Testing the harmonic approximation for a sextic potential on the line

(a) A particle on the line has H = −d²/dx² + V with V = x⁶/2 + x⁴/4 + 2x² (ħ²/2m = 1). E₀ is its lowest energy among odd states. Let C be the estimate of E₀ from the harmonic approximation at the minimum of V. Prove or refute the claim E₀ ≥ C.
(b) As in (a), with V = x⁶/2 + 2x⁴ + 2x².
(c) As in (a), with V = x⁶/2 + 9x⁴ + 2x².

Bounds are rounded outwards (lower ones down, upper ones up), and in the proof C is rounded towards E₀. Gaps and percentages come from the rounded numbers as printed.

(a) Writing ψ = xf(|x|) makes f a radial function in 3 dimensions, with ∇²f = f″ + 2f′/x and weight x². Below, x stands for |x|.

V is least at x = 0, where V ≈ 2x², a 3-dimensional oscillator. So C = 3√2 < 4.243.

For real W(x), integrating ‖f′ + Wf‖² by parts gives H = A†A + U, with A = d/dx + W and U = V + div W − W², where div W = W′ + 2W/x (it is enough to treat f that vanish near x = 0). As A†A ≥ 0, E₀ ≥ inf U, and a number lies under U if the difference can be written with no negative term. With W = ax, U = x⁶/2 + x⁴/4 + (2 − a²)x² + 3a, and inf U is largest near a = 1.84. For W = 2x,
  div W = 6 and W² = 4x²
  U = x⁶/2 + x⁴/4 − 2x² + 6
  U − 19/4 = x⁶/2 + x⁴/4 − 2x² + 5/4 = (x² − 1)²(x²/2 + 5/4) ≥ 0
so E₀ ≥ 19/4 = 4.75. That exceeds C, so the claim is true here.

Upper bound. The mean energy of any trial state is at least E₀. The state f = e^(−ax²/2) has ⟨xⁿ⁺²⟩/⟨xⁿ⟩ = (n + 3)/(2a), and kinetic energy 3a/2. So ⟨H⟩ = 3a/2 + 105/(16a³) + 15/(16a²) + 3/a, which has a minimum near a = 2.26, and a = 7/3 gives E₀ ≤ 7/2 + 405/784 + 135/784 + 9/7 = 1073/196 < 5.475.

A more flexible state does better. Take f = (1 + 2x²/3)φ with φ = e^(−3x²/2), so that f′/φ = −2x³ − 5x/3. Averaging over the normalized φ², ⟨xⁿ⁺²⟩/⟨xⁿ⟩ = (n + 3)/6, so ⟨x²⟩ = 1/2, ⟨x⁴⟩ = 5/12, ⟨x⁶⟩ = 35/72, ⟨x⁸⟩ = 35/48 and ⟨x¹⁰⟩ = 385/288. Then
  norm = ⟨4x⁴/9 + 4x²/3 + 1⟩ = 5/27 + 2/3 + 1 = 50/27
  kinetic = ⟨4x⁶ + 20x⁴/3 + 25x²/9⟩ = 35/18 + 25/9 + 25/18 = 55/9
  potential = ⟨2x¹⁰/9 + 7x⁸/9 + 31x⁶/18 + 35x⁴/12 + 2x²⟩ = 385/1296 + 245/432 + 1085/1296 + 175/144 + 1 = 47/12
and E₀ ≤ (55/9 + 47/12)/(50/27) = 1083/200 = 5.415.

So 4.750 ≤ E₀ ≤ 5.415, a gap of 12% of the height above the bottom of the well. Numerically (uncertified) E₀ ≈ 5.4020. On the same scale the lower bound misses it by 12%, and the upper bounds 5.475 and 5.415 by 1.4% and 0.24%. C ≈ 4.2426 lies below the numerical E₀ by 21% of that scale.

(b) V is least at x = 0, where V ≈ 2x², a 3-dimensional oscillator. So C = 3√2 < 4.243.

With W = ax, U = x⁶/2 + 2x⁴ + (2 − a²)x² + 3a, and inf U is largest near a = 2.29. For W = 2x,
  div W = 6 and W² = 4x²
  U = x⁶/2 + 2x⁴ − 2x² + 6
  U − 11/2 = x⁶/2 + 2x⁴ − 2x² + 1/2 = 2(x² − 1/2)² + x⁶/2 ≥ 0
so E₀ ≥ 11/2 = 5.5. That exceeds C, so the claim is true here.

Upper bound. The state f = e^(−ax²/2) has ⟨xⁿ⁺²⟩/⟨xⁿ⟩ = (n + 3)/(2a), and kinetic energy 3a/2. So ⟨H⟩ = 3a/2 + 105/(16a³) + 15/(2a²) + 3/a, which has a minimum near a = 2.73, and a = 8/3 gives E₀ ≤ 4 + 2835/8192 + 135/128 + 9/8 = 53459/8192 < 6.526.

A more flexible state does better. Take f = (1 + x²)φ with φ = e^(−15x²/8), so that f′/φ = −15x³/4 − 7x/4. Averaging over the normalized φ², ⟨xⁿ⁺²⟩/⟨xⁿ⟩ = 2(n + 3)/15, so ⟨x²⟩ = 2/5, ⟨x⁴⟩ = 4/15, ⟨x⁶⟩ = 56/225, ⟨x⁸⟩ = 112/375 and ⟨x¹⁰⟩ = 2464/5625. Then
  norm = ⟨x⁴ + 2x² + 1⟩ = 4/15 + 4/5 + 1 = 31/15
  kinetic = ⟨225x⁶/16 + 105x⁴/8 + 49x²/16⟩ = 7/2 + 7/2 + 49/40 = 329/40
  potential = ⟨x¹⁰/2 + 3x⁸ + 13x⁶/2 + 6x⁴ + 2x²⟩ = 1232/5625 + 112/125 + 364/225 + 8/5 + 4/5 = 3208/625
and E₀ ≤ (329/40 + 3208/625)/(31/15) < 6.464.

So 5.500 ≤ E₀ ≤ 6.464, a gap of 15% of the height above the bottom of the well. Numerically (uncertified) E₀ ≈ 6.4558. On the same scale the lower bound misses it by 15%, and the upper bounds 6.526 and 6.464 by 1.1% and 0.13%. C ≈ 4.2426 lies below the numerical E₀ by 34% of that scale.

(c) V is least at x = 0, where V ≈ 2x², a 3-dimensional oscillator. So C = 3√2 < 4.243.

With W = ax, U = x⁶/2 + 9x⁴ + (2 − a²)x² + 3a, and inf U is largest near a = 3.26. For W = 3x,
  div W = 9 and W² = 9x²
  U = x⁶/2 + 9x⁴ − 7x² + 9
  U − 38/5 = x⁶/2 + 9x⁴ − 7x² + 7/5 = (35/4)(x² − 2/5)² + x⁶/2 + x⁴/4 ≥ 0
so E₀ ≥ 38/5 = 7.6. That exceeds C, so the claim is true here.

Upper bound. The state f = e^(−ax²/2) has ⟨xⁿ⁺²⟩/⟨xⁿ⟩ = (n + 3)/(2a), and kinetic energy 3a/2. So ⟨H⟩ = 3a/2 + 105/(16a³) + 135/(4a²) + 3/a, which has a minimum near a = 3.83, and a = 4 gives E₀ ≤ 6 + 105/1024 + 135/64 + 3/4 = 9177/1024 < 8.962.

A more flexible state does better. Take f = (1 + x²)φ with φ = e^(−5x²/2), so that f′/φ = −5x³ − 3x. Averaging over the normalized φ², ⟨xⁿ⁺²⟩/⟨xⁿ⟩ = (n + 3)/10, so ⟨x²⟩ = 3/10, ⟨x⁴⟩ = 3/20, ⟨x⁶⟩ = 21/200, ⟨x⁸⟩ = 189/2000 and ⟨x¹⁰⟩ = 2079/20000. Then
  norm = ⟨x⁴ + 2x² + 1⟩ = 3/20 + 3/5 + 1 = 7/4
  kinetic = ⟨25x⁶ + 30x⁴ + 9x²⟩ = 21/8 + 9/2 + 27/10 = 393/40
  potential = ⟨x¹⁰/2 + 10x⁸ + 41x⁶/2 + 13x⁴ + 2x²⟩ = 2079/40000 + 189/200 + 861/400 + 39/20 + 3/5 = 227979/40000
and E₀ ≤ (393/40 + 227979/40000)/(7/4) < 8.872.

So 7.600 ≤ E₀ ≤ 8.872, a gap of 14% of the height above the bottom of the well. Numerically (uncertified) E₀ ≈ 8.8551. On the same scale the lower bound misses it by 14%, and the upper bounds 8.962 and 8.872 by 1.2% and 0.19%. C ≈ 4.2426 lies below the numerical E₀ by 52% of that scale.